Three proposed lower bounds for masses 3/2, 1 and 1 and charges −1, −1 and 12

In the 3D continuum (ħ = 1), three particles with masses 3/2, 1 and 1 and charges −1, −1 and 12 have
H = p₁²/3 + p₂²/2 + p₃²/2 + 1/r₁₂ − 12/r₁₃ − 12/r₂₃.
E is the bottom of the spectrum at zero total momentum, with no exchange symmetry imposed.
Test these claims.
(a) Particle 1 has at least −43.2, and screens particle 2's attraction from 12 to 11, so E ≥ −43.2 − (1/2)·11²/2.
(b) p₃² = (p₁ + p₂)² ≤ 2p₁² + 2p₂² decouples the particles, with masses 3/8 and 1/3. Dropping the repulsion, E ≥ −(3/8)·12²/2 − (1/3)·12²/2.
(c) With reduced masses 0.6 and 1/2, the cross term p₁·p₂ vanishes for s orbitals and the repulsion is positive, so E ≥ −43.2 − 36.

Final and intermediate bounds are rounded outwards (lower ones down, upper ones up), with their coefficients rounded in the safe direction and the masses around a fixed centre up. The gap comes from the printed bounds.

1. A trial state. Any state's mean energy bounds E from above. Put r₁₂ = x + y, r₁₃ = x + z, r₂₃ = y + z, with volume r₁₂r₁₃r₂₃ dx dy dz. For the weight exp(−αx − βy − γz), let Π = αβγ. In units of 1/Π³, the overlap (the integral of 1) is 2(α + β + γ)(αβ + αγ + βγ) − 4Π, and the integral of 1/r₁₂ is 2α²β² + (α + β + γ)Π. By parts, ψ = e^(−F) has ⟨p²⟩ = ⟨∇²F⟩/2. Take ψ = exp(−3r₁₂/2 − 9r₁₃/2 − 7r₂₃/2).
ψ² has (α, β, γ) = (12, 10, 16), Π = 1920 and overlap 2·38·472 − 4·1920 = 28192. 1/r₁₂ gives 2·120² + 72960 = 101760, 1/r₁₃ gives 2·192² + 72960 = 146688 and 1/r₂₃ gives 2·160² + 72960 = 124160.
Then p₁² gives (3/2)·101760 + (9/2)·146688 = 812736, p₂² gives (3/2)·101760 + (7/2)·124160 = 587200 and p₃² gives (9/2)·146688 + (7/2)·124160 = 1094656. The kinetic energy is (1/3)·812736 + (1/2)·587200 + (1/2)·1094656 = 1111840 and the net attraction is −101760 + 12·146688 + 12·124160 = 3148416.
Multiplying the exponents by λ gives ⟨H⟩ ≤ 39.4382λ² − 111.677λ. At λ ≈ 1.416, E ≤ −111.677²/(4·39.4382) ≤ −79.058.

2. A bound that holds. Since p₃² = (p₁ + p₂)² = p₁²/10 − p₂²/9 + (10/9)(0.9p₁ + p₂)², the kinetic energy is at least that of masses 1.31 and 9/8 around a fixed centre. Without 1/r₁₂ the ground state is exp(−15.72r₁₃ − 27r₂₃/2), at −94.32 − 81 = −175.32, and the next level is 243/4 higher. The bare ground state has ⟨r₁₂⟩ = 3/31.44 + 3/27 − (3·15.72² + 7·15.72·(27/2) + 3·(27/2)²)/(2·29.22³) ≤ 0.1510, so by Cauchy–Schwarz 1/r₁₂ is at least 1/0.1510 times its projector. That lifts this one state and leaves the next level where it is.
E ≥ −175.32 + min(1/0.1510, 243/4) ≥ −168.698.

3. The claims.
(a) comes to −73.45, and is false: the trial state lies at least 5.608 below it. By Newton's theorem 1/r₂₃ is the most that a spherical cloud can repel, so this is an upper bound.
(b) comes to −51, and is false: the trial state lies at least 28.058 below it. That raises the kinetic energy, where a lower bound has to lower it.
(c) comes to −79.2, which the bounds here don't decide, though a numerical estimate of E, −79.899 (uncertified), is below it. The argument fails. The term p₁·p₂ takes both signs, and a correlated state can make it negative.

Result: −168.698 ≤ E ≤ −79.058. The gap is 113% of the trial state's total binding, 79.058.